An expectation value from energy bounds for a well between two plateaus

(a) A particle on the line has H = −d²/dx² + V with V = 4 tanh⁴x + (1/4) tanh x (ħ²/2m = 1). E₀ is its lowest energy. Enclose ⟨tanh x⟩₀, the average in the eigenstate of energy E₀.
(b) As in (a), with V = 12 tanh⁴x + (1/4) tanh x.
(c) As in (a), with V = 60 tanh⁴x + (1/4) tanh x.

Bounds are rounded outwards (lower ones down, upper ones up). Gaps and percentages come from the rounded numbers as printed.

(a) Put t = tanh x ∈ (−1, 1), so that t′ = 1 − t² and V = 4t⁴ + t/4, which tends to 15/4 on the left and 17/4 on the right.

If H + λO ≥ e, then E₀ + λ⟨O⟩₀ ≥ e. With an upper bound on E₀, each sign of λ bounds ⟨O⟩₀ from one side. Here O = t. Take ψ = φ = e^(−x/10) (sech x)^(7/5), so that ψ′/φ = −7t/5 − 1/10. Averaging over the normalized φ², (n + 14/5)⟨tⁿ⁺¹⟩ = n⟨tⁿ⁻¹⟩ − (1/5)⟨tⁿ⟩, so ⟨t⟩ = −1/14, ⟨t²⟩ = 71/266 and ⟨t⁴⟩ = 453/3248. Then
  kinetic = ⟨49t²/25 + 7t/25 + 1/100⟩ = 497/950 − 1/50 + 1/100 = 39/76
  potential = ⟨4t⁴ + t/4⟩ = 453/812 − 1/56 = 877/1624
and E₀ ≤ 39/76 + 877/1624 = 32497/30856 < 1.0532. That decimal is used below.

For real W(x), integrating ‖ψ′ + Wψ‖² by parts gives H = A†A + U, with A = d/dx + W and U = V + W′ − W². As A†A ≥ 0, H ≥ inf U, and a number lies under U if the difference can be written with no negative term.

With λ = 1/3, V becomes 4t⁴ + 7t/12. For W = 19t³/30 + 16t/15 + 1/5,
  W′ = −19t⁴/10 + 5t²/6 + 16/15 and W² = 361t⁶/900 + 304t⁴/225 + 19t³/75 + 256t²/225 + 32t/75 + 1/25
  U = −361t⁶/900 + 337t⁴/450 − 19t³/75 − 137t²/450 + 47t/300 + 77/75
  U − 14/15 = (t + 1/2)²[(1 − t)[(361/900)(t − 1/2)²(t + 1) + (19/75 − 53t/360)] + 44/3195] + (81/4544)(t − 13/45)² ≥ 0
so H + (1/3)O ≥ 14/15 > 0.933. Hence ⟨O⟩₀ ≥ (14/15 − 1.0532)/(1/3) = −899/2500 > −0.360.

With λ = −1/3, V becomes 4t⁴ − t/12. For W = 27t³/40 + 41t/40,
  W′ = −81t⁴/40 + t² + 41/40 and W² = 729t⁶/1600 + 1107t⁴/800 + 1681t²/1600
  U = −729t⁶/1600 + 473t⁴/800 − 81t²/1600 − t/12 + 41/40
  U − 99/100 = (t − 1/3)²[(t + 1/3)²[(729/1600)(t + 1)(1 − t) + 11/320] + 331/24120] + (121/2412)(t − 122/165)² ≥ 0
so H − (1/3)O ≥ 99/100 = 0.99. Hence ⟨O⟩₀ ≤ (99/100 − 1.0532)/(−1/3) = 237/1250 < 0.190.

So −0.360 ≤ ⟨tanh x⟩₀ ≤ 0.190, a gap of 107% of the observable's standard deviation (0.512). Numerically (uncertified) ⟨tanh x⟩₀ ≈ −0.0614. On the same scale the lower bound misses it by 58%, and the upper by 49%.

(b) Put t = tanh x ∈ (−1, 1), so that t′ = 1 − t² and V = 12t⁴ + t/4, which tends to 47/4 on the left and 49/4 on the right.

Take ψ = φ = (sech x)^(5/2), so that ψ′/φ = −5t/2. Averaging over the normalized φ², (n + 5)⟨tⁿ⁺¹⟩ = n⟨tⁿ⁻¹⟩, so ⟨t⟩ = 0, ⟨t²⟩ = 1/6 and ⟨t⁴⟩ = 1/16. Then
  kinetic = ⟨25t²/4⟩ = 25/24
  potential = ⟨12t⁴ + t/4⟩ = 3/4
and E₀ ≤ 25/24 + 3/4 = 43/24 < 1.792.

With λ = 3/2, V becomes 12t⁴ + 7t/4. For W = 4t³/3 + 7t/4 + 5/12,
  W′ = −4t⁴ + 9t²/4 + 7/4 and W² = 16t⁶/9 + 14t⁴/3 + 10t³/9 + 49t²/16 + 35t/24 + 25/144
  U = −16t⁶/9 + 10t⁴/3 − 10t³/9 − 13t²/16 + 7t/24 + 227/144
  U − 73/50 = (t + 1/3)²[(1 − t)[(t − 1/2)²(16t/9 + 64/27) + (80/243 − 2t/9)] + 91/11664] + (19t/1458 + 4297/328050) ≥ 0
so H + (3/2)O ≥ 73/50 = 1.46. Hence ⟨O⟩₀ ≥ (73/50 − 43/24)/(3/2) = −199/900 > −0.222.

With λ = −3/2, V becomes 12t⁴ − 5t/4. For W = 27t³/20 + 7t/4 − 3/10,
  W′ = −81t⁴/20 + 23t²/10 + 7/4 and W² = 729t⁶/400 + 189t⁴/40 − 81t³/100 + 49t²/16 − 21t/20 + 9/100
  U = −729t⁶/400 + 129t⁴/40 + 81t³/100 − 61t²/80 − t/5 + 83/50
  U − 63/40 = (t − 1/3)²[(t + 1)[(t + 1/2)²(243/100 − 729t/400) + (57t/1600 + 29/400)] + 31/600] + (1/120)(t − 2/3)² ≥ 0
so H − (3/2)O ≥ 63/40 = 1.575. Hence ⟨O⟩₀ ≤ (63/40 − 43/24)/(−3/2) = 13/90 < 0.145.

So −0.222 ≤ ⟨tanh x⟩₀ ≤ 0.145, a gap of 88% of the observable's standard deviation (0.419). Numerically (uncertified) ⟨tanh x⟩₀ ≈ −0.0222. On the same scale the lower bound misses it by 48%, and the upper by 40%.

(c) Put t = tanh x ∈ (−1, 1), so that t′ = 1 − t² and V = 60t⁴ + t/4, which tends to 239/4 on the left and 241/4 on the right.

Take ψ = φ = sech⁵x, so that ψ′/φ = −5t. Averaging over the normalized φ², (n + 10)⟨tⁿ⁺¹⟩ = n⟨tⁿ⁻¹⟩, so ⟨t⟩ = 0, ⟨t²⟩ = 1/11 and ⟨t⁴⟩ = 3/143. Then
  kinetic = ⟨25t²⟩ = 25/11
  potential = ⟨60t⁴ + t/4⟩ = 180/143
and E₀ ≤ 25/11 + 180/143 = 505/143 < 3.532.

With λ = 4, V becomes 60t⁴ + 17t/4. For W = 15t³/4 + 57t/16 + 1/2,
  W′ = −45t⁴/4 + 123t²/16 + 57/16 and W² = 225t⁶/16 + 855t⁴/32 + 15t³/4 + 3249t²/256 + 57t/16 + 1/4
  U = −225t⁶/16 + 705t⁴/32 − 15t³/4 − 1281t²/256 + 11t/16 + 53/16
  U − 469/162 = (t + 1/3)²[(1 − t)[(t − 9/20)²(225t/16 + 555/32) + (27t/256 + 1427/7680)] + 17/288] + 55t²/256 ≥ 0
so H + 4O ≥ 469/162 > 2.895. Hence ⟨O⟩₀ ≥ (469/162 − 505/143)/4 > −0.160.

With λ = −4, V becomes 60t⁴ − 15t/4. For W = 15t³/4 + 57t/16 − 7/16,
  W′ = −45t⁴/4 + 123t²/16 + 57/16 and W² = 225t⁶/16 + 855t⁴/32 − 105t³/32 + 3249t²/256 − 399t/128 + 49/256
  U = −225t⁶/16 + 705t⁴/32 + 105t³/32 − 1281t²/256 − 81t/128 + 863/256
  U − 947/324 = (t − 1/3)²[(t + 2/5)²[(t + 1)(255/16 − 225t/16) + 37/32] + (t + 917/960)² + 243/20480] + (1/24)(t + 1) ≥ 0
so H − 4O ≥ 947/324 > 2.922. Hence ⟨O⟩₀ ≤ (947/324 − 505/143)/(−4) < 0.153.

So −0.160 ≤ ⟨tanh x⟩₀ ≤ 0.153, a gap of 99.7% of the observable's standard deviation (0.314). Numerically (uncertified) ⟨tanh x⟩₀ ≈ −0.0059. On the same scale the lower bound misses it by 49%, and the upper by 51%.